Two-mode Dicke model of 10 + 20 qubits

Qubits with Pauli matrices X, Y, Z form groups of N = 10 and 20, and Σₛ sums over group s. They couple to two untruncated modes through q = a + a†, q′ = b + b† and yₛ = ΣₛXᵢ/√Nₛ. In units of a's quantum,
H = a†a + b†b + 0.25Σ₁Zᵢ + 0.75Σ₂Zᵢ + 0.4qy₁ + 0.6qy₂ + 0.6q′y₂.
Enclose the ground energy E over all spin sectors, and ⟨q²⟩.

Bounds are rounded outwards (lower ones down, upper ones up), and product states' energies are rounded up. Gaps come from the printed numbers.

With |A|² = A†A, a†a = |a − a†|²/4 + q²/4 − 1/2, so the commuting coordinates x = (q, q′, y₁, y₂) have the potential xᵀKx/4, with K = [1, 0, 0.8, 1.2; 0, 1, 0, 1.2; 0.8, 0, 0, 0; 1.2, 1.2, 0, 0]. The qubits' splittings are Δ = 0.5, 1.5. If each group were an oscillator (Holstein–Primakoff), the squared frequencies would be the eigenvalues of diag(1, 1, 0.5, 1.5)(K + diag(0, 0, 0.5, 1.5)), so z⁴ − 4.5z³ + 1.9225z² + 2.815z − 0.5463 = 0 and z ≈ −0.672, 0.181, 1.18, 3.81. A negative root means that ⟨X⟩ = 0 is unstable at large N, so there is no estimate. A product state with ⟨X⟩ = 0.965, 0.909, and each mode in its best Gaussian state, gives E ≤ −26.2505. Ritz's method on 18480 permutation-symmetric states about it gives E ≤ −26.2835, a gain of C ≈ 0.0330.

From below, subtract |A|²/4 for one operator A on each mode and each qubit, as if the ground state were a Gaussian in x.
For a: A = (a − a†) + 0.945q − 0.049q′ + 1.004y₁ + 0.886y₂. Its commutator leaves (0.945 − 1)/2 = −0.0275.
For b: A = (b − b†) − 0.049q + 0.953q′ + 0.246y₁ + 0.869y₂. Its commutator leaves (0.953 − 1)/2 = −0.0235.
For a qubit of group 1: A = −icY + 1.384(X − y₁/√10) + (0.112q + 0.027q′ + 0.618y₁ − 0.223y₂)/√10. Its own X has the weight 1.384 + (0.618 − 1.384)/10 = 1.3074, so c = 0.5/1.3074 ≈ 0.38244 makes the commutator supply 0.25Z. In the sum over the group, Σ(X − y/√N)² = N − y² and its cross terms cancel, so the group costs 10(c² + 1.384²)/4 ≤ 5.1543.
For a qubit of group 2: A = −icY + 1.899(X − y₂/√20) + (0.303q + 0.297q′ − 0.681y₁ + 1.419y₂)/√20. Its own X has the weight 1.899 + (1.419 − 1.899)/20 = 1.875, so c = 1.5/1.875 ≈ 0.80000, and the cost is 20(c² + 1.899²)/4 ≤ 21.2311.
Let W's rows be the linear forms in x that end each A. What is left of K is
K + diag(0, 0, 1.384², 1.899²) − WᵀW = [0.000221, −0.000013, 0.000401, 0.00033; −0.000013, 0.000452, 0.000329, −0.000165; 0.000401, 0.000329, 0.001239, 0.000835; 0.00033, −0.000165, 0.000835, 0.002754].
That is positive semidefinite, with the nonzero pivots 2.2e-4, 4.5e-4, 2.4e-4, 0.0017, so E ≥ −0.0275 − 0.0235 − 5.1543 − 21.2311 = −26.4364.

With more digits, and with parts of W left out:
restriction | lower bound | gap/C | time
no x in the modes' A (adiabatic) | −27.251 | 29 | 20 ms
W diagonal | −27.647 | 41 | 80 ms
no q or q′ in the qubits' A | −26.492 | 6.3 | 20 ms
no y in the modes' A | −26.782 | 15 | 20 ms
no restriction | −26.4215 | 4.2 | 20 ms

Re-optimized squares give H + 0.05q² ≥ −24.2081 and H − 0.01q² ≥ −26.9876. Subtracting E ≤ −26.2835 and dividing shows 41.508 ≤ ⟨q²⟩ ≤ 70.41 in the ground state, where a's vacuum has 1.

With one thing changed, and C taken afresh in each row:
change | product state's ⟨X⟩ | its energy | oscillator estimate | E | gap/C
mode–qubit couplings × 0.25 | 0, 0 | −17.500000 | −17.525922 | [−17.525888, −17.525873] | 5.8e-4
× 0.5 | 0, 0 | −17.50000 | −17.62886 | [−17.62733, −17.62657] | 0.0060
× 0.75 | 0.86, 0.697 | −18.921 | unstable | [−19.164, −19.018] | 1.5
× 1.5 | 0.994, 0.982 | −52.8162 | unstable | [−52.9084, −52.8237] | 11
× 2 | 0.998, 0.994 | −92.0200 | unstable | [−92.0768, −92.0236] | 15
each N × 4 | 0.965, 0.909 | −105.002 | unstable | [−105.170, −105.034] | 4.3
each N × 20 | 0.965, 0.909 | −525.010 | unstable | [−525.177, −525.042] | 4.2